Temple's bound with a proved gap for an 11-site piece of the triangular lattice in the Hubbard model

The sites, with one orbital each, lie on a triangular grid:

   1           2
 3   4       5   6
   7   8   9  10
    11

The 17 nearest-neighbour bonds are 3–4, 5–6, 7–8–9–10, 1–3, 1–4, 2–5, 2–6, 3–7, 4–7, 4–8, 5–9, 5–10, 6–10, 7–11 and 8–11. The Hamiltonian is H = −t Σ hᵢⱼ + U Σ nᵢ↑nᵢ↓, where hᵢⱼ = Σσ (c†ᵢσ cⱼσ + h.c.) hops along a bond. Here t = 1 and U = 6, so energies are in units of t.

With five electrons and total spin 1/2, this finite lattice model has 5,445 multiplets, with energies E₀ ≤ E₁ ≤ …. We bound E₀ from both sides, using only products of the Hamiltonian with vectors.

Bounds are rounded outwards: lower ones (including Temple's ρ) down, and upper ones (the mean energies) up. Differences and percentages come from the printed numbers.

Temple's inequality says that a state with mean energy m and variance σ² gives E₀ ≥ m − σ²/(ρ − m), provided that m < ρ ≤ E₁. It follows from ⟨(H − E₀)(H − ρ)⟩ ≥ 0. A Ritz value for E₁ is an upper bound, so it can't serve as ρ. But the repulsion is positive, so no level Eⱼ falls as U grows, and at U = 0 all are known. The one-electron levels are −3.2960, −2.9002, −1.3696, −0.6437, 0.2439, 0.5866, 0.6615, 1.3119, 1.5627, 1.7681 and 2.0747. Listing their occupations from the lowest up, the free doublets begin:

level | occupations | energy
E₀ | 221 | −13.7620
E₁ | 2201 | −13.0361
E₂ | 212 | −12.2314
E₃ | 22001 | −12.1485
E₄ | 122 | −11.8356
E₅ | 220001 | −11.8058
E₆ | 2200001 | −11.7309
E₇–E₈ | 2111 | −11.5055
E₉–E₁₀ | 1211 | −11.1097
E₁₁ | 22000001 | −11.0805
E₁₂ | 220000001 | −10.8297

The free E₁ gives ρ = −13.037, but at U = 6 the best trial state has m = −11.788881, which is above it. So start from E₁₂ ≥ −10.830 and raise U in steps, with the start and the steps planned from the numerical low spectrum up to the final U. Eⱼ ≥ x means that at most j levels lie below x, so finding i of them in a window under x leaves at most j − i below the window, there and at all larger U. Residuals verify each value to 10⁻⁴ (0.2 s in all, without the planning).

U | known | eigenvalues found below that | conclusion
0.4 | E₁₂ ≥ −10.830 | −10.8345, −10.8732, −10.9090 | E₉ ≥ −10.910
1.1 | E₉ ≥ −10.910 | −10.9278, −11.0171, −11.1341, −11.2589, −11.3414 | E₄ ≥ −11.342
1.6 | E₄ ≥ −11.342 | −11.3582, −11.4483 | E₂ ≥ −11.449
4.1 | E₂ ≥ −11.449 | −11.4681 | E₁ ≥ −11.469

So ρ = −11.469 is valid at U = 6, whereas such a chain from E₇ or E₉ is estimated to end near −11.77 or −11.60. The trial states are Lanczos vectors grown from the free ground doublet, which has Σ⟨nᵢ↑nᵢ↓⟩ = 0.024 + 0.018 + 2×0.053 + 0.074 + 0.095 + 0.066 + 0.071 + 0.033 + 0.047 + 0.021 = 0.555, and so m ≈ −13.7620 + 6×0.555. The tridiagonal matrix begins with −10.43, −0.16, 7.71, −0.93, 3.73 on its diagonal and 3.76, 4.19, 6.44, 5.23 beside it. Lehmann's bound is Temple's for the vector of the same Krylov space that makes it highest. Widths are shares of the 1.36 that m gains in all.

Lanczos steps | m ≥ E₀ | σ² | ρ − m | Temple | width | Lehmann | width
0 | −10.432 | 14.1 | −1.037 | no bound | – | no bound | –
1 | −11.660 | 1.70 | 0.191 | −20.6 | 657% | −20.1 | 621%
2 | −11.753 | 0.210 | 0.284 | −12.50 | 55% | −12.41 | 48%
3 | −11.778 | 0.0774 | 0.309 | −12.03 | 19% | −11.96 | 13%
4 | −11.784 | 0.0266 | 0.315 | −11.869 | 6.3% | −11.841 | 4.2%
6 | −11.7873 | 0.00438 | 0.3183 | −11.802 | 1.1% | −11.7945 | 0.53%
8 | −11.78819 | 0.002334 | 0.31919 | −11.7956 | 0.54% | −11.7906 | 0.18%
10 | −11.78869 | 0.000872 | 0.31969 | −11.7915 | 0.21% | −11.78957 | 0.065%
12 | −11.788838 | 0.000210 | 0.319838 | −11.78950 | 0.049% | −11.78912 | 0.021%
15 | −11.7888761 | 0.0000291 | 0.3198761 | −11.788968 | 0.0068% | −11.788917 | 0.0030%
20 | −11.788881 | 0.00000026 | 0.319881 | −11.788882 | 0.000074% | −11.788882 | 0.000074%

Taking E₀ ≈ −11.788881, after three steps the upper bound is off by 0.011 and Temple's by 0.24. The inequality allows the admixed states to sit at ρ, 0.320 above E₀, while their typical excitation energy σ²/(m − E₀) is 0.0774/0.011 ≈ 7.0. The numerical E₁ ≈ −11.071 in place of ρ would narrow Temple's last bracket by a factor of 2.24. Temple's result is −11.788882 ≤ E₀ ≤ −11.788881. This doublet is nondegenerate, with the next at least 0.319881 higher.